Magnetization curves of an Ising model on the centred rectangular lattice, with J₁, J₂, J₃, J₄ and J₆

The infinite centred rectangular lattice consists of the integer points (x, y) with x + y even, with metric R² = x² + 2y². Each site has a spin σ = ±1, and H = Σ J σᵢσⱼ, counting each pair once, with couplings labelled by symmetry class.

class | R² | example | pairs per site
1 | 3 | (0,0) to (1,1) | 2
2 | 4 | (0,0) to (2,0) | 1
3 | 8 | (0,0) to (0,2) | 1
4 | 11 | (0,0) to (3,1) | 2
6 | 16 | (0,0) to (4,0) | 1

Bound the least energy per site E₀ at each magnetization M from 0 to 1, for (J₁, J₂, J₃, J₄, J₆) = (10, 8, 6, 3, 2), (5, 5, 3, 1, 2), (8, 4, 1, 1, 1) and (8, 7, 2, 6, 7).

With spatial averages M = ⟨σ⟩ and C = ⟨σᵢσⱼ⟩, the energy per site is E = 2J₁C₁ + J₂C₂ + J₃C₃ + 2J₄C₄ + J₆C₆. An inequality that holds in every state of a small cluster can be averaged over all the cluster's symmetry images. That makes it a linear constraint on these moments in any configuration, periodic or not. Below, a, b, c, … are the values on a cluster's sites, in order, and brackets give the classes of their pairs. Coexisting domains of two structures attain the chord between their points (M, E). Kanamori's method proves a chord to be E₀ by writing E minus the chord as a sum of nonnegative terms.

For (10, 8, 6, 3, 2), E = 20C₁ + 8C₂ + 6C₃ + 6C₄ + 2C₆. A search of periodic cells suggests these structures, with moments (M, C₁, C₂, C₃, C₄, C₆):
I: σ = −1 only where x − y ≡ 0 mod 4 (2-site cell); (0, 0, −1, −1, 0, 1); E = −12
II: σ = −1 only where 9x − y ≡ 0, 4, 8, 14 mod 20 (10-site cell); (1/5, 0, −3/5, −3/5, 0, 1/5); E = −8
III: σ = −1 only where 5x − y ≡ 0, 4 mod 12 (6-site cell); (1/3, 0, −1/3, −1/3, 0, 1/3); E = −4
IV: σ = −1 only at (0,0), with periods (2,2), (2,−2) (4-site cell); (1/2, 0, 0, 0, 0, 1); E = 2
V: σ = −1 only where 5x − y ≡ 0 mod 12 (6-site cell); (2/3, 1/3, 1/3, 1/3, 1/3, 1/3); E = 14
VI: σ = +1 everywhere; (1, 1, 1, 1, 1, 1); E = 42

On the pair a (0,0), b (0,2) [in class 3], L₁ = ⟨(1−a)(1−b)⟩ = 1 − 2M + C₃ ≥ 0.
On the 4-site cluster a (0,0), b (1,1), c (3,1), d (0,2) [ab, bd in class 1; bc in 2; ad in 3; ac, cd in 4], ⟨(a+b+c+d−1)²⟩ = 5 − 8M + 4C₁ + 2C₂ + 2C₃ + 4C₄ ≥ 1, as the sum is odd, so L₂ = 2 − 4M + 2C₁ + C₂ + C₃ + 2C₄ ≥ 0.
On the rhombus a (1,−1), b (0,0), c (2,0), d (1,1) [ab, ac, bd, cd in 1; bc in 2; ad in 3], ⟨(a+b+c+d−1)²⟩ = 5 − 8M + 8C₁ + 2C₂ + 2C₃ ≥ 1, so L₃ = 2 − 4M + 4C₁ + C₂ + C₃ ≥ 0.
On a (−2,0), b (0,0), c (2,0), d (−1,1), e (1,1), f (3,1), g (0,2), k (2,2), add these lines, whose means follow the arrows:
  −(b + c + d + f + g + k) − 2e → −8M
  2(be + ce + eg + ek) + bd + cf + dg + fk → 12C₁
  2(de + ef) + bc + gk → 6C₂
  bg + ck → 2C₃
  bf + cd + dk + fg → 4C₄
  ac + df → 2C₆
  bk − ag → 0, in a further class 5, with R² = 12
Over 2⁸ states the least sum is −6, so L₄ = 3 − 4M + 6C₁ + 3C₂ + C₃ + 2C₄ + C₆ ≥ 0.
On a (1,−1), b (0,0), c (2,0), d (−1,1), e (1,1), f (3,1), g (0,2), k (2,2), add:
  −(a + d + f) − 2(b + c + g + k) − 3e → −14M
  2(be + ce + eg + ek) + bd + cf + dg + fk → 12C₁
  bc + de + ef + gk → 4C₂
  2(bg + ck) + ae → 5C₃
  bf + cd + dk + fg → 4C₄
  df → C₆
  bk + cg − (ad + af) → 0, in class 5
Over 2⁸ states the least sum is −8, so L₅ = 8 − 14M + 12C₁ + 4C₂ + 5C₃ + 4C₄ + C₆ ≥ 0.
Chord I–II is exact, as E − (20M − 12) = (1/2)L₁ + (1/2)L₂ + L₃ + (3/2)L₄ + (1/2)L₅ ≥ 0.
On (0,0), (2,0) [in class 2], L₆ = ⟨(1−a)(1−b)⟩ = 1 − 2M + C₂ ≥ 0.
On the sites of L₄, add:
  −2(b + c + d + e + f + g + k) → −14M
  bd + be + ce + cf + dg + eg + ek + fk → 8C₁
  bc + de + ef + gk → 4C₂
  bg + ck → 2C₃
  bf + cd + dk + fg → 4C₄
  ac + df → 2C₆
  bk − ag → 0, in class 5
Over 2⁸ states the least sum is −6, so L₇ = 3 − 7M + 4C₁ + 2C₂ + C₃ + 2C₄ + C₆ ≥ 0.
Chord II–III is exact, as E − (30M − 14) = (1/2)L₁ + L₂ + (5/2)L₃ + (1/2)L₆ + 2L₇ ≥ 0.
On a (1,−1), b (−2,0), c (0,0), d (2,0), e (1,1) [ac, ad, ce, de in 1; bc, cd in 2; ae in 3; ab, be in 4; bd in 6], ⟨(a+b+c+d+e−2)²⟩ = 9 − 20M + 8C₁ + 4C₂ + 2C₃ + 4C₄ + 2C₆ ≥ 1, so L₈ = 4 − 10M + 4C₁ + 2C₂ + C₃ + 2C₄ + C₆ ≥ 0.
Chord III–IV is exact, as E − (36M − 16) = (1/2)L₁ + L₂ + (5/2)L₃ + (1/2)L₆ + 2L₈ ≥ 0.
On (0,0), (3,1) [in class 4], L₉ = ⟨(1−a)(1−b)⟩ = 1 − 2M + C₄ ≥ 0.
On (0,0), (1,1) [in class 1], L₁₀ = ⟨(1−a)(1−b)⟩ = 1 − 2M + C₁ ≥ 0.
On the sites of L₄, add:
  −4(b + c + d + e + f + g + k) → −28M
  bd + be + ce + cf + dg + eg + ek + fk → 8C₁
  bc + de + ef + gk → 4C₂
  bg + ck → 2C₃
  bf + cd + dk + fg → 4C₄
  ac + df → 2C₆
  bk − ag → 0, in class 5
Over 2⁸ states the least sum is −12, so L₁₁ = 6 − 14M + 4C₁ + 2C₂ + C₃ + 2C₄ + C₆ ≥ 0.
Chord IV–V is exact, as E − (72M − 34) = 4L₁ + 4L₆ + 2L₉ + 12L₁₀ + 2L₁₁ ≥ 0.
On (0,0), (4,0) [in class 6], L₁₂ = ⟨(1−a)(1−b)⟩ = 1 − 2M + C₆ ≥ 0.
Chord V–VI is exact, as E − (84M − 42) = 6L₁ + 8L₆ + 6L₉ + 20L₁₀ + 2L₁₂ ≥ 0.

So in a field, with energy E − hM, M = 0 for 0 < h < 20, M = 1/5 for 20 < h < 30, M = 1/3 for 30 < h < 36, M = 1/2 for 36 < h < 72, M = 2/3 for 72 < h < 84 and M = 1 for h > 84. A linear program at fixed M also bounds E₀, starting from the range that the one-site moment leaves each term alone (Fréchet's inequalities). The table gives its bound at the M of I, II, III, IV and V as larger clusters are admitted, and the worst gap there, relative to the 12 by which I beats a random arrangement with the same M, which has E = 0.

M | 0 | 1/5 | 1/3 | 1/2 | 2/3 | gap
each term alone (Fréchet) | −42 | −126/5 | −14 | 0 | 14 | 250%
plus L on ≤ 4 sites | −17 | −52/5 | −6 | 0 | 14 | 42%
plus L on ≤ 5 sites | −16 | −44/5 | −4 | 2 | 14 | 33%
plus L on ≤ 8 sites | −12 | −8 | −4 | 2 | 14 | 0

For (5, 5, 3, 1, 2), E = 10C₁ + 5C₂ + 3C₃ + 2C₄ + 2C₆. The candidates are:
I: M = 0, E = −6
VII: σ = −1 only where x + 2y ≡ 0, 1, 2 mod 7 (7-site cell); (1/7, −1/7, −1/7, −5/7, 1/7, −5/7); E = −38/7
VIII: σ = −1 only where 2x + y ≡ 0, 1 mod 6 (6-site cell); (1/3, 0, −1/3, −1/3, 1/3, −1/3); E = −8/3
IX: σ = −1 only where 3x − y ≡ 0 mod 8 (4-site cell); (1/2, 0, 0, 0, 1/2, 0); E = 1
V: M = 2/3, E = 22/3
VI: M = 1, E = 22

On (0,0), (3,1), (0,2) [ac in 3; ab, bc in 4], (a−b+c)² ≥ 1 gives L₁₃ = 1 + C₃ − 2C₄ ≥ 0.
On the sites of L₈, ⟨(a+b+c+d+e)²⟩ = 5 + 8C₁ + 4C₂ + 2C₃ + 4C₄ + 2C₆ ≥ 1, so L₁₄ = 2 + 4C₁ + 2C₂ + C₃ + 2C₄ + C₆ ≥ 0.
Chord I–VII is exact, as E − (4M − 6) = L₄ + L₁₃ + L₁₄ ≥ 0.
On (−2,0), (0,0), (2,0) [ab, bc in 2; ac in 6], (a+b+c)² ≥ 1 gives L₁₅ = 1 + 2C₂ + C₆ ≥ 0.
Chord VII–VIII is exact, as E − ((29/2)M − 15/2) = (1/2)L₁ + (3/2)L₃ + L₇ + (1/4)L₁₂ + (3/4)L₁₅ ≥ 0.
Chord VIII–IX is exact, as E − (22M − 10) = L₃ + L₆ + (3/2)L₈ + (1/2)L₁₂ + (1/2)L₁₃ ≥ 0.
Chord IX–V is exact, as E − (38M − 18) = 2L₁ + 3L₆ + 6L₁₀ + L₁₁ + L₁₂ ≥ 0.
Chord V–VI is exact, as E − (44M − 22) = 3L₁ + 5L₆ + 2L₉ + 10L₁₀ + 2L₁₂ ≥ 0.
So M = 0 for 0 < h < 4, M = 1/7 for 4 < h < 29/2, M = 1/3 for 29/2 < h < 22, M = 1/2 for 22 < h < 38, M = 2/3 for 38 < h < 44 and M = 1 for h > 44. At M = 0 the linear program's bound, with Fréchet's inequalities always kept, drops from −6 to −13/2 without L₁₃ and −20/3 without L₁₄. No other single L matters there.

For (8, 4, 1, 1, 1), E = 16C₁ + 4C₂ + C₃ + 2C₄ + C₆. The candidates are:
X: σ = −1 only where x ≡ 0 mod 2 (2-site cell); (0, −1, 1, 1, −1, 1); E = −12
XI: σ = −1 only where x ≡ 0, 2 mod 5 (5-site cell); (1/5, −3/5, 1/5, 1, 1/5, −3/5); E = −8
IV: M = 1/2, E = 1
V: M = 2/3, E = 8
VI: M = 1, E = 24

Chord X–XI is exact, as E − (20M − 12) = L₃ + L₄ + 6L₁₀ + (1 − C₃) ≥ 0.
On a (−2,0), b (0,0), c (2,0), d (−1,1), e (1,1) [ad, bd, be, ce in 1; ab, bc, de in 2; ae, cd in 4; ac in 6], ⟨(a+b+c+d+e−2)²⟩ = 9 − 20M + 8C₁ + 6C₂ + 4C₄ + 2C₆ ≥ 1, so L₁₆ = 4 − 10M + 4C₁ + 3C₂ + 2C₄ + C₆ ≥ 0.
Chord XI–IV is exact, as E − (30M − 14) = L₃ + 8L₁₀ + L₁₆ ≥ 0.
Chord IV–V is exact, as E − (42M − 20) = 2L₆ + 12L₁₀ + L₁₁ ≥ 0.
Chord V–VI is exact, as E − (48M − 24) = L₁ + 4L₆ + 2L₉ + 16L₁₀ + L₁₂ ≥ 0.
So M = 0 for 0 < h < 20, M = 1/5 for 20 < h < 30, M = 1/2 for 30 < h < 42, M = 2/3 for 42 < h < 48 and M = 1 for h > 48. At M = 0 the linear program's bound drops from −12 to −40/3 without L₃. No other single L matters there.

For (8, 7, 2, 6, 7), E = 16C₁ + 7C₂ + 2C₃ + 12C₄ + 7C₆. The candidates are:
X: M = 0, E = −12
XI: M = 1/5, E = −8
XII: σ = −1 only where 5x − y ≡ 0, 2 mod 12 (6-site cell); (1/3, −1/3, 1/3, 1/3, 0, −1/3); E = −14/3
XIII: σ = −1 only where x + 2y ≡ 0, 2 mod 8 (8-site cell); (1/2, 0, 1/2, 0, 0, 0); E = 7/2
V: M = 2/3, E = 44/3
VI: M = 1, E = 44

On (0,0), (4,0), (1,1) [ac in 1; bc in 4; ab in 6], (a+b+c)² ≥ 1 gives L₁₇ = 1 + C₁ + C₄ + C₆ ≥ 0.
On a (0,0), b (2,0), c (−1,1), d (3,1) [ac, bd in 1; ab in 2; ad, bc in 4; cd in 6], ⟨(a+b+c+d−1)²⟩ = 5 − 8M + 4C₁ + 2C₂ + 4C₄ + 2C₆ ≥ 1, so L₁₈ = 2 − 4M + 2C₁ + C₂ + 2C₄ + C₆ ≥ 0.
On a (−2,0), b (0,0), c (2,0), d (−1,1), e (1,1), f (3,1), g (−2,2), k (0,2), l (2,2), add:
  −(a + g) − 3(b + k) − 4(c + e + l) − 6(d + f) → −32M
  4(cf + fl) + 3(bd + ce + dk + el) + 2(be + ek) + ad + dg → 26C₁
  4(de + ef) + 2(bc + kl) → 12C₂
  2(bk + cl) → 4C₃
  4(bf + cd + dl + fk) + ae + eg → 18C₄
  6df + 2(ac + gl) → 10C₆
  bl + ck − (ak + bg) → 0, in class 5
Over 2⁹ states the least sum is −18, so L₁₉ = 9 − 16M + 13C₁ + 6C₂ + 2C₃ + 9C₄ + 5C₆ ≥ 0.
Chord X–XI is exact, as E − (20M − 12) = L₁₇ + L₁₈ + L₁₉ ≥ 0.
On the sites of L₄, add:
  −2(b + c + e + g + k) − 4(d + f) → −18M
  2(bd + cf + dg + fk) + be + ce + eg + ek → 12C₁
  2(de + ef) + bc + gk → 6C₂
  bg + ck → 2C₃
  2(bf + cd + dk + fg) → 8C₄
  4df + ac → 5C₆
  bk − ag → 0, in class 5
Over 2⁸ states the least sum is −9, so L₂₀ = 9 − 18M + 12C₁ + 6C₂ + 2C₃ + 8C₄ + 5C₆ ≥ 0.
On the sites of L₄, add:
  −2(b + c + e + g + k) − 3(d + f) → −16M
  2(bd + cf + dg + fk) + be + ce + eg + ek → 12C₁
  bc + de + ef + gk → 4C₂
  bg + ck → 2C₃
  2(bf + cd + dk + fg) → 8C₄
  4df + ac → 5C₆
  bk − ag → 0, in class 5
Over 2⁸ states the least sum is −9, so L₂₁ = 9 − 16M + 12C₁ + 4C₂ + 2C₃ + 8C₄ + 5C₆ ≥ 0.
Chord XI–XII is exact, as E − (25M − 13) = 2L₁₈ + (1/2)L₂₀ + (1/2)L₂₁ ≥ 0.
On a (1,−1), b (−2,0), c (0,0), d (2,0), e (4,0), f (−1,1), g (1,1), k (3,1), add:
  −4(a + f + g + k) − 5(b + c + d + e) → −36M
  2(bf + cf + dk + ek) + ac + ad + cg + dg → 12C₁
  2cd + bc + de → 4C₂
  2ag → 2C₃
  2(ab + ae + bg + ck + df + eg) → 12C₄
  2(bd + ce + fk) → 6C₆
Over 2⁸ states the least sum is −16, so L₂₂ = 8 − 18M + 6C₁ + 2C₂ + C₃ + 6C₄ + 3C₆ ≥ 0.
On the sites of L₂₂, add:
  −3(a + b + e + f + k) − 5(c + d + g) → −30M
  2(cg + dg) + ac + ad + bf + cf + dk + ek → 10C₁
  2cd + bc + de + fg + gk → 6C₂
  ag → C₃
  ab + ae + bg + ck + df + eg → 6C₄
  bd + ce + fk → 3C₆
Over 2⁸ states the least sum is −12, so L₂₃ = 12 − 30M + 10C₁ + 6C₂ + C₃ + 6C₄ + 3C₆ ≥ 0.
Chord XII–XIII is exact, as E − (49M − 21) = L₁₀ + L₁₂ + (5/4)L₂₂ + (3/4)L₂₃ ≥ 0.
On a (0,0), b (2,0), c (4,0), d (−1,1), e (1,1), f (3,1), g (5,1), k (0,2), add:
  −2(g + k) − 4(a + b + c + d + e + f) → −28M
  ad + ae + be + bf + cf + cg + dk → 7C₁
  ab + bc + de + ef → 4C₂
  ak → C₃
  af + bd + bg + ce + fk → 5C₄
  ac + df + eg → 3C₆
  cd − gk → 0, in a further class 9′, with R² = 27
Over 2⁸ states the least sum is −12, so L₂₄ = 12 − 28M + 7C₁ + 4C₂ + C₃ + 5C₄ + 3C₆ ≥ 0.
Chord XIII–V is exact, as E − (67M − 30) = (7/2)L₉ + (7/2)L₁₀ + (1/2)L₁₁ + 2L₁₂ + (3/2)L₂₄ ≥ 0.
Chord V–VI is exact, as E − (88M − 44) = 2L₁ + 7L₆ + 12L₉ + 16L₁₀ + 7L₁₂ ≥ 0.
So M = 0 for 0 < h < 20, M = 1/5 for 20 < h < 25, M = 1/3 for 25 < h < 49, M = 1/2 for 49 < h < 67, M = 2/3 for 67 < h < 88 and M = 1 for h > 88. At M = 0 the linear program's bound drops from −12 to −38/3 without L₁₇ and −136/11 without L₁₈. No other single L matters there.

The searches whose results were kept took 2 s.